Energy bounds for the spin-½ XX chain with period-doubling bonds

An infinite chain has spins Sₙ of length ½ (ħ = 1). A bond of type A adds 0.25 (SˣₙSˣₙ₊₁ + SʸₙSʸₙ₊₁) to H, and one of type B adds SˣₙSˣₙ₊₁ + SʸₙSʸₙ₊₁. The letters are those of the infinite word that A → AB, B → AA generates. Bound the ground-state energy per site, e.

Bounds are rounded outwards (lower ones down, upper ones up). Gaps come from the printed bounds.

The word begins ABAAABABABAAABAAABAAABAB. The letter counts transform by [[1, 2], [1, 0]], with leading eigenvalue 2, so A and B have frequencies 2/3 and 1/3. Counting longer words in the substituted ones gives theirs likewise. Share each term equally among the windows of three spins that hold it. H is the sum of the windows' operators, so e is at least the mean of their lowest levels.

bonds | frequency | operator | lowest level
AA | 1/3 | 0.125 (Sˣ₁Sˣ₂ + Sʸ₁Sʸ₂) + 0.125 (Sˣ₂Sˣ₃ + Sʸ₂Sʸ₃) | −√2/16 ≈ −0.0884
AB | 1/3 | 0.125 (Sˣ₁Sˣ₂ + Sʸ₁Sʸ₂) + 0.5 (Sˣ₂Sˣ₃ + Sʸ₂Sʸ₃) | −√17/16 ≈ −0.2577
BA | 1/3 | 0.5 (Sˣ₁Sˣ₂ + Sʸ₁Sʸ₂) + 0.125 (Sˣ₂Sˣ₃ + Sʸ₂Sʸ₃) | −√17/16 ≈ −0.2577

So e ≥ −0.2013.

On four spins equal shares give −0.2045. Shares may depend on the word, if they still add up along the chain. These optimized and rounded ones do better:

bonds | frequency | operator | lowest level
AAA | 1/6 | 0.05 (Sˣ₁Sˣ₂ + Sʸ₁Sʸ₂) + 0.15 (Sˣ₂Sˣ₃ + Sʸ₂Sʸ₃) + 0.05 (Sˣ₃Sˣ₄ + Sʸ₃Sʸ₄) | −√13/40 ≈ −0.0901
AAB | 1/6 | 0.05 (Sˣ₁Sˣ₂ + Sʸ₁Sʸ₂) + 0.2 (Sˣ₂Sˣ₃ + Sʸ₂Sʸ₃) + 0.5 (Sˣ₃Sˣ₄ + Sʸ₃Sʸ₄) | −√137/40 ≈ −0.2926
ABA | 1/3 | 0 | 0
BAA | 1/6 | 0.5 (Sˣ₁Sˣ₂ + Sʸ₁Sʸ₂) + 0.2 (Sˣ₂Sˣ₃ + Sʸ₂Sʸ₃) + 0.05 (Sˣ₃Sˣ₄ + Sʸ₃Sʸ₄) | −√137/40 ≈ −0.2926
BAB | 1/6 | 0.5 (Sˣ₁Sˣ₂ + Sʸ₁Sʸ₂) + 0.25 (Sˣ₂Sˣ₃ + Sʸ₂Sʸ₃) + 0.5 (Sˣ₃Sˣ₄ + Sʸ₃Sʸ₄) | −√17/8 ≈ −0.5154

So e ≥ −0.1985.

On five spins equal shares give −0.1975. These optimized and rounded ones do better:

bonds | frequency | operator | lowest level
AAAB | 1/6 | 0.02 (Sˣ₁Sˣ₂ + Sʸ₁Sʸ₂) + 0.04 (Sˣ₂Sˣ₃ + Sʸ₂Sʸ₃) + 0.02 (Sˣ₃Sˣ₄ + Sʸ₃Sʸ₄) + 0.02 (Sˣ₄Sˣ₅ + Sʸ₄Sʸ₅) | −(1 + √6)/100 ≈ −0.0345
AABA | 1/6 | 0.08 (Sˣ₁Sˣ₂ + Sʸ₁Sʸ₂) + 0.14 (Sˣ₂Sˣ₃ + Sʸ₂Sʸ₃) + 0.48 (Sˣ₃Sˣ₄ + Sʸ₃Sʸ₄) + 0.07 (Sˣ₄Sˣ₅ + Sʸ₄Sʸ₅) | −0.2921
ABAA | 1/6 | 0.08 (Sˣ₁Sˣ₂ + Sʸ₁Sʸ₂) + 0.48 (Sˣ₂Sˣ₃ + Sʸ₂Sʸ₃) + 0.16 (Sˣ₃Sˣ₄ + Sʸ₃Sʸ₄) + 0.07 (Sˣ₄Sˣ₅ + Sʸ₄Sʸ₅) | −0.2916
ABAB | 1/6 | 0.08 (Sˣ₁Sˣ₂ + Sʸ₁Sʸ₂) + 0.46 (Sˣ₂Sˣ₃ + Sʸ₂Sʸ₃) + 0.06 (Sˣ₃Sˣ₄ + Sʸ₃Sʸ₄) + 0.04 (Sˣ₄Sˣ₅ + Sʸ₄Sʸ₅) | −0.2558
BAAA | 1/6 | 0.02 (Sˣ₁Sˣ₂ + Sʸ₁Sʸ₂) + 0.06 (Sˣ₃Sˣ₄ + Sʸ₃Sʸ₄) + 0.01 (Sˣ₄Sˣ₅ + Sʸ₄Sʸ₅) | −(2 + √37)/200 ≈ −0.0404
BABA | 1/6 | 0.04 (Sˣ₁Sˣ₂ + Sʸ₁Sʸ₂) + 0.04 (Sˣ₂Sˣ₃ + Sʸ₂Sʸ₃) + 0.46 (Sˣ₃Sˣ₄ + Sʸ₃Sʸ₄) + 0.07 (Sˣ₄Sˣ₅ + Sʸ₄Sʸ₅) | −0.2536

So e ≥ −0.1947.

From above, cut the chain into blocks in symmetrized ground states, so that cut bonds average to zero. For example, open blocks have ground energies −0.125 for A, −0.500 for B, −0.280 for AAA, −0.637 for AAB, −0.559 for ABA and −1.008 for BAB. Optimized cuts give e ≤ −0.1874 for blocks of up to 2 spins, −0.1901 for 4, −0.1911 for 6, −0.1917 for 8, −0.1918 for 10, −0.1920 for 12 and −0.1922 for 14. With up to six, the main blocks are BAAAB (40% of the spins), AABAB (17%) and BABAA (17%). After 10 substitutions A and B become blocks of 1024 and 1024 spins that tile the chain with the frequencies of A and B. On them, matrix-product states of bond dimension 16 have energies of at most −197.45 and −197.45, so the mean energy over the mean length gives e ≤ −0.19282.

In the optimized lower bounds below, each window may pass to the next any operator on their common spins, which can beat the shares printed above. A gap is the distance to −0.19282, as a fraction of |e| ≈ 0.19282.

spins | words | equal shares | gap | optimized | gap | time
3 | 3 | −0.2013 | 4.4% | −0.2013 | 4.4% | 0.07 s
4 | 5 | −0.2045 | 6.1% | −0.1981 | 2.7% | 0.2 s
5 | 6 | −0.1975 | 2.4% | −0.1941 | 0.66% | 0.4 s
6 | 8 | −0.1981 | 2.7% | −0.1940 | 0.61% | 1 s
7 | 10 | −0.1960 | 1.6% | −0.19331 | 0.25% | 16 s

Hence −0.19331 ≤ e ≤ −0.19282. The lower bound comes from the optimized windows of seven spins in this table, by a separate certificate that is not printed.